Zero-point energy of ²⁰⁹Bi³²S from local energies

The ²Π state of ²⁰⁹Bi³²S, not rotating and with electron spin ignored, is modelled in cm⁻¹ on the whole line by

H = −1.368 d²/dx² + V, V = 32250y² − 500y³ + 600y⁴, y = 1 − e⁻ˣ < 1.

Here x = 1.5(r − 2.337) for a bond length r in Å, and the reduced mass 27.73 u gives the kinetic coefficient K = 1.368. V was fitted to CCSD(T)/def2-TZVPP energies from 2.11 to 2.61 Å (rms error 9 cm⁻¹ about its unrounded minimum) and made to keep a single well outside that range; the rounded numbers define H.

Enclose the lowest eigenvalue E₀, and test the spectroscopic formulas for ²⁰⁹Bi³²S against it. All claims are about this model, not about experiment.

Bounds, including any figure marked "at least", are rounded outwards (lower ones down, upper ones up). Slacks and percentages come from the printed numbers.

Expanding, V = 32250(x² − 1.016x³ + 0.6252x⁴ + …). Perturbation theory then gives levels Y₀₀ + ωₑ(v + ½) − ωₑxₑ(v + ½)², with ωₑ = 2√(1.368·32250) = 420.0857055, ωₑxₑ = 1.3622538 and Dunham's constant Y₀₀ = 0.0121234.

A Morse curve D(y − η)² has levels (2v + 1)√(KD)(1 − η) − K(v + ½)². With D = 32148 and η = 1.5×10⁻⁵, V minus that curve is about −7.233×10⁻⁶ + 0.9644y + 102y² − 500y³ + 600y⁴, which is at least −0.003 (lowest at y = −0.005). So

E₀ ≥ √(1.368·32148)·0.999985 − 1.368/4 − 0.003 ≥ 209.36.

For A = d/dx + W(y), H = K A†A + U with U = V − KW² + K(1 − y)dW/dy, so E₀ ≥ min U. A linear W repeats the Morse comparison. A term wy² in W would cancel the −500y³ at w ≈ −1.19, and keeps U bounded below for |w| < √(600/1.368) = 20.9. Take

W = −0.50775 + 153.553y − 1.19y²,
U ≈ 209.7078 + 9.781×10⁻⁵ y − 3.818y² − 0.056y³ + 598.1y⁴.

U has minima 209.7017 at y = −0.056 and 209.7017 at y = 0.057, so E₀ ≥ 209.701. That removes 96% of the Morse bound's slack. It is still 0.013 under the best upper bound below, 209.7143645. In an uncertified grid solution the discarded K⟨A†A⟩ accounts for under 10⁻⁵ cm⁻¹, and the rest is the mean of U above the bound.

From above, take φ = exp(−153.09x − 153.6e⁻ˣ). Integrating by parts, 307.2⟨yⁿ⁺¹⟩ = (1.02 − n)⟨yⁿ⟩ + n⟨yⁿ⁻¹⟩, so ⟨y⟩ = 0.003320, ⟨y²⟩ = 0.003255424500, ⟨y³⟩ = 1.1231×10⁻⁵ and ⟨y⁴⟩ = 3.17189×10⁻⁵. The kinetic energy is 1.368·153.09/2, and

E₀ ≤ ⟨H⟩ ≈ 104.7135600 + 104.9874401 − 0.0056157 + 0.0190313, at most 209.714416.

The local energy Hφ/φ ≈ 209.769 + 4.202y − 25.17y² − 500y³ + 600y⁴ has variance σ² = 0.059256. Also V ≥ 32100y², which puts E₁ above 625.5. Temple's inequality, E₀ ≥ ⟨H⟩ − σ²/(E₁ − ⟨H⟩), then lowers ⟨H⟩ by 0.059256/(625.5 − 209.714416) ≈ 0.0001425, to E₀ ≥ 209.714273.

Now multiply φ by a polynomial F(y). Any positive ψ gives Barta's bound E₀ ≥ min Hψ/ψ, which is the factorization with W = −ψ′/ψ; a linear program chooses F for it. Temple's bound uses the F of lowest energy (Ritz's). Each slack is the distance below 209.7143645, relative to the anharmonic shift |E₀ − ωₑ/2| = 0.328.

degree ≤ | Barta | slack | Temple | slack | Ritz (upper) | time
0 | 171.65 | 11600% | 209.714273 | 0.028% | 209.714416 | 200 ms
2 | 208.80 | 279% | 209.714269 | 0.029% | 209.714410 | 400 ms
4 | 209.7075 | 2.1% | 209.7143644 | 3.0×10⁻⁵% | 209.7143645 | 500 ms
6 | 209.7143556 | 0.0027% | 209.7143644 | 3.0×10⁻⁵% | 209.7143645 | 900 ms
8 | 209.7143639 | 0.00018% | 209.7143644 | 3.0×10⁻⁵% | 209.7143645 | 1.2 s

Barta's certificate for degree ≤ 4 is F = 1 − 0.00225y + 0.0213y² + 0.411y³ + 0.142y⁴. Its local energy dips to 1477 at y = −1.876, 209.70754 at y = −0.056 and 209.70772 at y = 0.056, while φ has an rms width of 0.057 in y. Sturm's theorem shows that neither F nor (H − 209.7075)(Fφ)/φ has a root with y ≤ 1.

Barta's bound passes Temple's for φ alone at degree 6. For ²⁰⁹Bi³²S the best enclosure is 209.7143644 ≤ E₀ ≤ 209.7143645 cm⁻¹. Hence ωₑ/2 = 210.043 is too high by at least 0.32, ωₑ/2 − ωₑxₑ/4 = 209.7023 is too low by at least 0.012 and ωₑ/2 − ωₑxₑ/4 + Y₀₀ = 209.7144127 is too high by at least 4.8×10⁻⁵.

Gaps and ratios use the printed bounds unless stated. Intermediate decimals and uncertified values are each rounded from full precision. The final lower bound is the table's at degree 4, and the worked certificates are lower rungs.